The order of the low levels of Li₂H₂⁶⁺ (line with spacings R, 2R/3 and R, R = 1.25 bohr)

Two electrons move in the continuum around fixed nuclei: H(1), Li(1), Li(2) and H(2) lie on a line in that order, with spacings R, 2R/3 and R, where R = 1.25. In atomic units Ĥ = h₁ + h₂ + 1/r₁₂, with h = −∇²/2 − 1/r_H(1) − 3/r_Li(1) − 3/r_Li(2) − 1/r_H(2). Energies omit the nuclear repulsion, 9/0.8333 + 2·3/1.25 + 2·3/2.0833 + 1/3.3333 ≈ 18.780. The point group is D∞h, of whose rotations about the z axis only multiples of 45° are used to sort the states. Levels are numbered 1¹Σg⁺, 2¹Σg⁺, … in each sector. How much of their order can be proved?

Bounds are rounded outwards (lower ones down, upper ones up). Gaps come from the printed numbers.

The states of h below −1.47 are counted by the eigenvalues above 1 of its Birman–Schwinger kernel. Expanding that in 2024 Sturmians, with a bound on the rest, shows that eigenvalue number 31 is at most 0.979, so there are only 30: 6×σg + 4×σu + 4×πu + 2×πg + 2×δg + δu + φu. Gaussian orbitals |i⟩ approximate those, and 2×σu + 3×σg + 2×πu + πg + δg more allow for correlation. Bounds on their residuals prove h ≥ Σ eᵢ|i⟩⟨i| − 1.47(1 − P), where P projects on all 43. These are the main ones used below, with their radius about the centre of charge, their mean inverse distance from each kind of centre (which shows where they sit) and their e:

orbital | √⟨r²⟩ | ⟨1/r_H(1)⟩ | ⟨1/r_Li(1)⟩ | e
1σg | 0.584 | 0.62 | 2.28 | −10.191
1σu | 0.765 | 0.68 | 2.17 | −7.574
1πu | 1.10 | 0.56 | 1.09 | −4.775
2σg | 1.55 | 0.84 | 0.87 | −4.439
2σu | 1.8 | 0.91 | 0.86 | −3.848
3σg | 1.5 | 0.62 | 0.85 | −3.560
1πg | 1.6 | 0.59 | 0.76 | −3.194
1δg | 1.8 | 0.46 | 0.65 | −2.770
2πu | 2.3 | 0.44 | 0.60 | −2.571
4σg | 2.7 | 0.50 | 0.57 | −2.373
3σu | 2.2 | 0.61 | 0.54 | −2.253

Without repulsion a configuration has its bare energy, the sum of its e. A state with an electron outside P is only known to lie above −10.191 − 1.47 = −11.661, a ceiling on every bound from these orbitals. Bazley's projection restores part of the repulsion: by Cauchy–Schwarz, 1/r₁₂ is at least the operator that is (Q r₁₂ Q)⁻¹ on a set Q of configurations and 0 elsewhere, so that replacement lowers every level. Here Q holds all 1849 products, and the true Ĥ in the same space gives upper bounds (49 s). Each gap is relative to the level's distance below the one-electron ion at −10.187.

level | leading configuration (uncertified) | its bare energy | lower | upper | gap
1¹Σg⁺ | (1σg)² 98% | −10.191 − 10.191 = −20.382 | −18.816 | −18.718 | 1.1%
1³Σu⁺ | 1σg 1σu over 99% | −10.191 − 7.574 = −17.765 | −16.733 | −16.708 | 0.38%
1¹Σu⁺ | 1σg 1σu 97% | −10.191 − 7.574 = −17.765 | −16.030 | −15.867 | 2.9%
1³Πu | 1σg 1πu 98% | −10.191 − 4.775 = −14.966 | −14.052 | −14.034 | 0.47%
1³Σg⁺ | 1σg 2σg 99% | −10.191 − 4.439 = −14.630 | −13.920 | −13.906 | 0.38%
1¹Πu | 1σg 1πu 96% | −10.191 − 4.775 = −14.966 | −13.910 | −13.865 | 1.2%
2¹Σg⁺ | 1σg 2σg 76% | −10.191 − 4.439 = −14.630 | −13.885 | −13.809 | 2.1%
3¹Σg⁺ | (1σu)² 73% | −7.574 − 7.574 = −15.148 | −13.786 | −13.717 | 2.0%
2³Σu⁺ | 1σg 2σu 98% | −10.191 − 3.848 = −14.039 | −13.394 | −13.374 | 0.63%
2¹Σu⁺ | 1σg 2σu 95% | −10.191 − 3.848 = −14.039 | −13.320 | −13.265 | 1.8%
2³Σg⁺ | 1σg 3σg 98% | −10.191 − 3.560 = −13.751 | −13.037 | −13.015 | 0.78%
4¹Σg⁺ | 1σg 3σg 92% | −10.191 − 3.560 = −13.751 | −12.986 | −12.936 | 1.8%
1³Πg | 1σg 1πg 97% | −10.191 − 3.194 = −13.385 | −12.716 | −12.697 | 0.76%
1¹Πg | 1σg 1πg 96% | −10.191 − 3.194 = −13.385 | −12.711 | −12.688 | 0.92%
1³Δg | 1σg 1δg 97% | −10.191 − 2.770 = −12.961 | −12.362 | −12.342 | 0.93%
1¹Δg | 1σg 1δg 97% | −10.191 − 2.770 = −12.961 | −12.358 | −12.336 | 1.0%
2³Πu | 1σg 2πu 96% | −10.191 − 2.571 = −12.762 | −12.235 | −12.218 | 0.84%
2¹Πu | 1σg 2πu 92% | −10.191 − 2.571 = −12.762 | −12.195 | −12.165 | 1.5%
3³Σg⁺ | 1σg 4σg 95% | −10.191 − 2.373 = −12.564 | −12.099 | −12.078 | 1.1%
5¹Σg⁺ | 1σg 4σg 91% | −10.191 − 2.373 = −12.564 | −12.063 | −12.024 | 2.1%
3³Σu⁺ | 1σg 3σu 91% | −10.191 − 2.253 = −12.444 | −11.966 | −11.937 | 1.7%
3¹Σu⁺ | 1σg 3σu 91% | −10.191 − 2.253 = −12.444 | −11.965 | −11.936 | 1.7%

The same calculation puts every other level at −11.826 or above, so exactly 8·1 + 4·2 + 6·3 + 4·6 = 58 states lie lower, counting each level's spin and spatial degeneracy. The proved order is 1¹Σg⁺ < 1³Σu⁺ < 1¹Σu⁺ < 1³Πu < {1³Σg⁺, 1¹Πu, 2¹Σg⁺} < 3¹Σg⁺ < 2³Σu⁺ < 2¹Σu⁺ < 2³Σg⁺ < 4¹Σg⁺ < {1³Πg, 1¹Πg} < {1³Δg, 1¹Δg} < 2³Πu < 2¹Πu < 3³Σg⁺ < 5¹Σg⁺ < {3³Σu⁺, 3¹Σu⁺}, with chains of overlapping enclosures in braces. Within braces, 1³Σg⁺ lies below 2¹Σg⁺. Repulsion puts 2¹Σg⁺ below 3¹Σg⁺, although 1σg 2σg starts 0.518 above (1σu)².

Separate Temple–Lehmann bounds with correlated Gaussians narrow 1¹Σg⁺ to [−18.72405647, −18.72405360], 1³Σu⁺ to [−16.70899658, −16.70898889] and 1¹Σu⁺ to [−15.8791859, −15.8791663].

Where one configuration makes up at least half of both a triplet and a singlet of the same symmetry, the best of these enclosures test Hund's rule. The means are those of the pure configuration in each spin:

configuration | levels | ⟨r₁₂⟩ | ⟨1/r₁₂⟩ | singlet − triplet | lower level
1σg 1σu | 1³Σu⁺, 1¹Σu⁺ | 1.07, 0.674 | 1.07, 2.03 | [0.82980299, 0.82983028] | triplet
1σg 1πu | 1³Πu, 1¹Πu | 1.22, 1.09 | 0.961, 1.19 | [0.124, 0.187] | triplet
1σg 2σg | 1³Σg⁺, 2¹Σg⁺ | 1.56, 1.53 | 0.746, 0.894 | [0.021, 0.111] | triplet
1σg 2σu | 2³Σu⁺, 2¹Σu⁺ | 1.75, 1.74 | 0.678, 0.788 | [0.054, 0.129] | triplet
1σg 3σg | 2³Σg⁺, 4¹Σg⁺ | 1.53, 1.52 | 0.763, 0.832 | [0.029, 0.101] | triplet
1σg 1πg | 1³Πg, 1¹Πg | 1.63, 1.63 | 0.721, 0.759 | [−0.014, 0.028] | undecided
1σg 1δg | 1³Δg, 1¹Δg | 1.79, 1.79 | 0.645, 0.659 | [−0.016, 0.026] | undecided
1σg 2πu | 2³Πu, 2¹Πu | 2.22, 2.20 | 0.559, 0.622 | [0.023, 0.070] | triplet
1σg 4σg | 3³Σg⁺, 5¹Σg⁺ | 2.53, 2.52 | 0.507, 0.578 | [0.015, 0.075] | triplet
1σg 3σu | 3³Σu⁺, 3¹Σu⁺ | 2.18, 2.17 | 0.525, 0.532 | [−0.028, 0.030] | undecided